Local energies for the transverse-field Ising model on a graph of five sites and six bonds

The bonds ⟨ij⟩ are 1–2, 1–3, 2–3, 2–4, 3–4, 3–5. With Pauli matrices, H = Σ J ZᵢZⱼ − Σ h Xᵢ. Enclose the lowest eigenvalue E₀ for
  (a) J = −1; h = 4
  (b) J = −1; h = 3

Bounds are rounded outwards (lower ones down, upper ones up). Percentages come from the rounded numbers as printed.

(a) No off-diagonal element is positive, so by Perron–Frobenius some ground state is nonnegative and has every symmetry. Up to the site permutation (1 4), and flipping all spins, the amplitudes (with their weights) are ψ₁ on ↑↑↑↑↑ (2), ψ₂ on ↓↑↑↑↑ (4), ψ₃ on ↑↓↑↑↑ (2), ψ₄ on ↑↑↓↑↑ (2), ψ₅ on ↑↑↑↑↓ (2), ψ₆ on ↓↓↑↑↑ (4), ψ₇ on ↓↑↓↑↑ (4), ψ₈ on ↓↑↑↓↑ (2), ψ₉ on ↓↑↑↑↓ (4), ψ₁₀ on ↑↓↓↑↑ (2), ψ₁₁ on ↑↓↑↑↓ (2), ψ₁₂ on ↑↑↓↑↓ (2). The weight w counts the configurations that share an amplitude. H is symmetric for the squared norm Σ wψ², and ⟨H⟩ = Σ wψ(Hψ)/Σ wψ². On the amplitudes, H acts as
  (Hψ)₁ = −6ψ₁ − 8ψ₂ − 4ψ₃ − 4ψ₄ − 4ψ₅
  (Hψ)₂ = −4ψ₁ − 2ψ₂ − 4ψ₆ − 4ψ₇ − 4ψ₈ − 4ψ₉
  (Hψ)₃ = −4ψ₁ − 8ψ₆ − 4ψ₁₀ − 4ψ₁₁
  (Hψ)₄ = −4ψ₁ + 2ψ₄ − 8ψ₇ − 4ψ₁₀ − 4ψ₁₂
  (Hψ)₅ = −4ψ₁ − 4ψ₅ − 8ψ₉ − 4ψ₁₁ − 4ψ₁₂
  (Hψ)₆ = −4ψ₂ − 4ψ₃ − 4ψ₇ − 4ψ₉ − 4ψ₁₂
  (Hψ)₇ = −4ψ₂ − 4ψ₄ − 4ψ₆ + 2ψ₇ − 4ψ₉ − 4ψ₁₁
  (Hψ)₈ = −8ψ₂ + 2ψ₈ − 4ψ₁₀ − 4ψ₁₁ − 4ψ₁₂
  (Hψ)₉ = −4ψ₂ − 4ψ₅ − 4ψ₆ − 4ψ₇ − 4ψ₁₀
  (Hψ)₁₀ = −4ψ₃ − 4ψ₄ − 4ψ₈ − 8ψ₉ + 4ψ₁₀
  (Hψ)₁₁ = −4ψ₃ − 4ψ₅ − 8ψ₇ − 4ψ₈ + 2ψ₁₁
  (Hψ)₁₂ = −4ψ₄ − 4ψ₅ − 8ψ₆ − 4ψ₈
The row sums are −26, −22, −20, −18, −24, −20, −18, −18, −20, −16, −18, −20, so E₀ ≥ −26 (Gershgorin).

For any positive ψ, the lowest level is a weighted average of the entry-by-entry ratios Hψ/ψ, as the overlap of ψ with that nonnegative ground state shows. So the least ratio is a lower bound (Barta), while ⟨H⟩ is an upper bound. ψ = (5, 4, 4, 3, 5, 4, 3, 3, 4, 3, 3, 4) gives Hψ = (−110, −84, −76, −66, −100, −76, −66, −66, −76, −60, −66, −76), with ratios −22, −21, −19, −22, −20, −19, −22, −22, −19, −20, −22, −19. The least gives E₀ ≥ −22, and ⟨H⟩ = (−1100 − 1344 − 608 − 396 − 1000 − 1216 − 792 − 396 − 1216 − 360 − 396 − 608)/(50 + 64 + 32 + 18 + 50 + 64 + 36 + 18 + 64 + 18 + 18 + 32) = −1179/58 ≤ −20.3275.

ψ = (20, 15, 14, 12, 17, 13, 12, 12, 13, 11, 12, 13) gives Hψ = (−412, −310, −276, −248, −352, −268, −236, −240, −272, −212, −244, −268), with ratios of about −20.6, −20.67, −19.71, −20.67, −20.71, −20.62, −19.67, −20, −20.92, −19.27, −20.33, −20.62. The least gives E₀ ≥ −272/13 ≥ −20.9231, and ⟨H⟩ = (−16480 − 18600 − 7728 − 5952 − 11968 − 13936 − 11328 − 5760 − 14144 − 4664 − 5856 − 6968)/(800 + 900 + 392 + 288 + 578 + 676 + 576 + 288 + 676 + 242 + 288 + 338) = −388/19 ≤ −20.4210.

Hence −20.9231 ≤ E₀ ≤ −20.4210, a gap of 3.5% of the trial energy's depth below the best unsymmetrized configuration (at −6). Numerically (uncertified) E₀ ≈ −20.4310, so the lower bound has 98% of the slack.

(b) Now
  (Hψ)₁ = −6ψ₁ − 6ψ₂ − 3ψ₃ − 3ψ₄ − 3ψ₅
  (Hψ)₂ = −3ψ₁ − 2ψ₂ − 3ψ₆ − 3ψ₇ − 3ψ₈ − 3ψ₉
  (Hψ)₃ = −3ψ₁ − 6ψ₆ − 3ψ₁₀ − 3ψ₁₁
  (Hψ)₄ = −3ψ₁ + 2ψ₄ − 6ψ₇ − 3ψ₁₀ − 3ψ₁₂
  (Hψ)₅ = −3ψ₁ − 4ψ₅ − 6ψ₉ − 3ψ₁₁ − 3ψ₁₂
  (Hψ)₆ = −3ψ₂ − 3ψ₃ − 3ψ₇ − 3ψ₉ − 3ψ₁₂
  (Hψ)₇ = −3ψ₂ − 3ψ₄ − 3ψ₆ + 2ψ₇ − 3ψ₉ − 3ψ₁₁
  (Hψ)₈ = −6ψ₂ + 2ψ₈ − 3ψ₁₀ − 3ψ₁₁ − 3ψ₁₂
  (Hψ)₉ = −3ψ₂ − 3ψ₅ − 3ψ₆ − 3ψ₇ − 3ψ₁₀
  (Hψ)₁₀ = −3ψ₃ − 3ψ₄ − 3ψ₈ − 6ψ₉ + 4ψ₁₀
  (Hψ)₁₁ = −3ψ₃ − 3ψ₅ − 6ψ₇ − 3ψ₈ + 2ψ₁₁
  (Hψ)₁₂ = −3ψ₄ − 3ψ₅ − 6ψ₆ − 3ψ₈
The row sums are −21, −17, −15, −13, −19, −15, −13, −13, −15, −11, −13, −15, so E₀ ≥ −21.

ψ = (5, 4, 3, 3, 4, 3, 3, 3, 3, 3, 3, 3) gives Hψ = (−84, −59, −51, −45, −67, −48, −42, −45, −51, −33, −42, −48), with ratios −16.8, −14.75, −17, −15, −16.75, −16, −14, −15, −17, −11, −14, −16. The least gives E₀ ≥ −17, and ⟨H⟩ = (−840 − 944 − 306 − 270 − 536 − 576 − 504 − 270 − 612 − 198 − 252 − 288)/(50 + 64 + 18 + 18 + 32 + 36 + 36 + 18 + 36 + 18 + 18 + 18) = −2798/181 ≤ −15.4585.

ψ = (16, 11, 10, 8, 13, 9, 8, 8, 9, 7, 8, 9) gives Hψ = (−255, −172, −147, −128, −205, −141, −119, −122, −144, −104, −125, −141), with ratios of about −15.94, −15.64, −14.7, −16, −15.77, −15.67, −14.875, −15.25, −16, −14.86, −15.625, −15.67. The least gives E₀ ≥ −16, and ⟨H⟩ = (−8160 − 7568 − 2940 − 2048 − 5330 − 5076 − 3808 − 1952 − 5184 − 1456 − 2000 − 2538)/(512 + 484 + 200 + 128 + 338 + 324 + 256 + 128 + 324 + 98 + 128 + 162) ≤ −15.5937.

Hence −16 ≤ E₀ ≤ −15.5937, a gap of 4.2% of the trial energy's depth below the best unsymmetrized configuration (at −6). Numerically E₀ ≈ −15.6047, so the lower bound has 97% of the slack.